A copper complex with 7 nuclei, in a field

An electron spin 1/2 has H = 200 Sᶻ + Σ A S·I (model values, MHz) with 1 × ⁶³Cu (I = 3/2, A = 20), 2 × ¹⁴N (I = 1, A = 4) and 4 × ¹H (I = 1/2, A = −3). Bound the lowest energy E at M = Sᶻ + Σ Iᶻ = −2, 0 and 2.

Bounds are rounded outwards (lower ones down, upper ones up), and the pieces' minima and the coefficients in Hψ/ψ are rounded down. Gains and percentages come from the printed bounds.

A star of bonds has no sign problem, so by Perron–Frobenius each group's total spin K is maximal in the lowest state, K = (3/2, 2, 2). Give each a piece A S·K + βSᶻ − μm, with m = Sᶻ + Kᶻ. These sum to H − μM if Σβ = 200 + 2μ, and then E ≥ μM + the sum of their minima. Their lower Breit–Rabi levels are −A/4 − μm − ½√(A²(K+½)² + 2Aβm + β²), or AK/2 ± β/2 − μm in the stretched states m = ±(K+½). With μ = 0, β = (163, 37, 0) gives E ≥ −98.125 − 22.869 − 3.000 = −123.994 at every M.

Barta's bound is E ≥ min Hψ/ψ for any ψ > 0, with the off-diagonal elements made negative. View a group as 2K qubits with n up, and take ψ = Π zⁿ. To the diagonal energy, flip-flops add −Σ|A|z(2K − n)/2 with the electron up, and −Σ|A|n/(2z) with it down.

M = −2. The basis state Sᶻ = −1/2, Kᶻ = (3/2, −1, −2) gives E ≤ −(200 + 20×3/2 − 4×1 + 3×2)/2 = −116. With μ = −2.14 the minima are:
  A = 20, β = 154, at m = 1: −5 + 2.14 − ½√(40² + 6160 + 154²) ≥ −91.568
  A = 4, β = 47, at m = −1/2: −1 − 1.07 − ½√(10² − 188 + 47²) ≥ −25.098
  A = −3, β = −5.28, at m = −5/2 (stretched): −3 + 2.64 − 5.35 ≥ −5.710
So E ≥ −91.568 − 25.098 − 5.710 + 4.28 = −118.096. With z = (5.9, 2.9, 0.36), Hψ/ψ is at least:
  electron up, Σn = 3: −118.36 + 69n₁ + 7.8n₂ − 0.96n₃, least at (0, 0, 3): −121.24
  electron down, Σn = 4: −84 − 11.695n₁ − 2.69n₂ − 2.667n₃, least at (3, 1, 0): −121.775
So E ≥ −121.775 by Barta. Diagonalizing 24 states certifies [−117.43723, −117.43722], with ⟨Kᶻ⟩ ≈ (1.49, −1.00, −2.00).

M = 0. The basis state Sᶻ = −1/2, Kᶻ = (3/2, 1, −2) gives E ≤ −(200 + 20×3/2 + 4×1 + 3×2)/2 = −120. With μ = −1.8 the minima are:
  A = 20, β = 158, at m = 1: −5 + 1.8 − ½√(40² + 6320 + 158²) ≥ −93.870
  A = 4, β = 43.4, at m = 1/2: −1 + 0.9 − ½√(10² + 173.6 + 43.4²) ≥ −23.323
  A = −3, β = −5, at m = −5/2 (stretched): −3 + 2.5 − 4.5 ≥ −5.000
So E ≥ −93.870 − 23.323 − 5.000 = −122.193. With z = (5.7, 5.7, 1), Hψ/ψ is at least:
  electron up, Σn = 5: −138.6 + 67n₁ + 13.4n₂, least at (0, 1, 4): −125.2
  electron down, Σn = 6: −84 − 11.755n₁ − 2.351n₂, least at (3, 3, 0): −126.318
So E ≥ −126.318 by Barta. Diagonalizing 32 states certifies [−121.41459, −121.41458], with ⟨Kᶻ⟩ ≈ (1.49, 1.00, −2.00).

M = 2. The basis state Sᶻ = −1/2, Kᶻ = (3/2, 2, −1) gives E ≤ −(200 + 20×3/2 + 4×2 + 3×1)/2 = −120.5. With μ = 1.3 the minima are:
  A = 20, β = 146, at m = 1: −5 − 1.3 − ½√(40² + 5840 + 146²) ≥ −91.088
  A = 4, β = 31.6, at m = 3/2: −1 − 1.95 − ½√(10² + 379.2 + 31.6²) ≥ −22.171
  A = −3, β = 25, at m = −3/2: 0.75 + 1.95 − ½√(7.5² + 225 + 25²) ≥ −12.352
So E ≥ −91.088 − 22.171 − 12.352 + 2.6 = −123.011. With z = (6.1, 13, 20), Hψ/ψ is at least:
  electron up, Σn = 7: −323 + 71n₁ + 28n₂ + 28.5n₃, least at (0, 4, 3): −125.5
  electron down, Σn = 8: −84 − 11.64n₁ − 2.154n₂ + 1.425n₃, least at (3, 4, 1): −126.111
So E ≥ −126.111 by Barta. Diagonalizing 24 states certifies [−121.90255, −121.90254], with ⟨Kᶻ⟩ ≈ (1.49, 2.00, −1.00).

Each bound's distance from the upper end of E's enclosure, relative to that end's gain below the basis state. The last two bounds optimize a log ψ that is quadratic in the n's:
M | gain | pieces | Barta | quadratic, lower | quadratic, upper
−2 | 1.43722 | 46% | 302% | −117.66 (16%) | −117.43715 (<0.01%)
0 | 1.41458 | 55% | 347% | −121.59 (12%) | −121.41451 (<0.01%)
2 | 1.40254 | 79% | 300% | −122.06 (11%) | −121.90253 (<0.01%)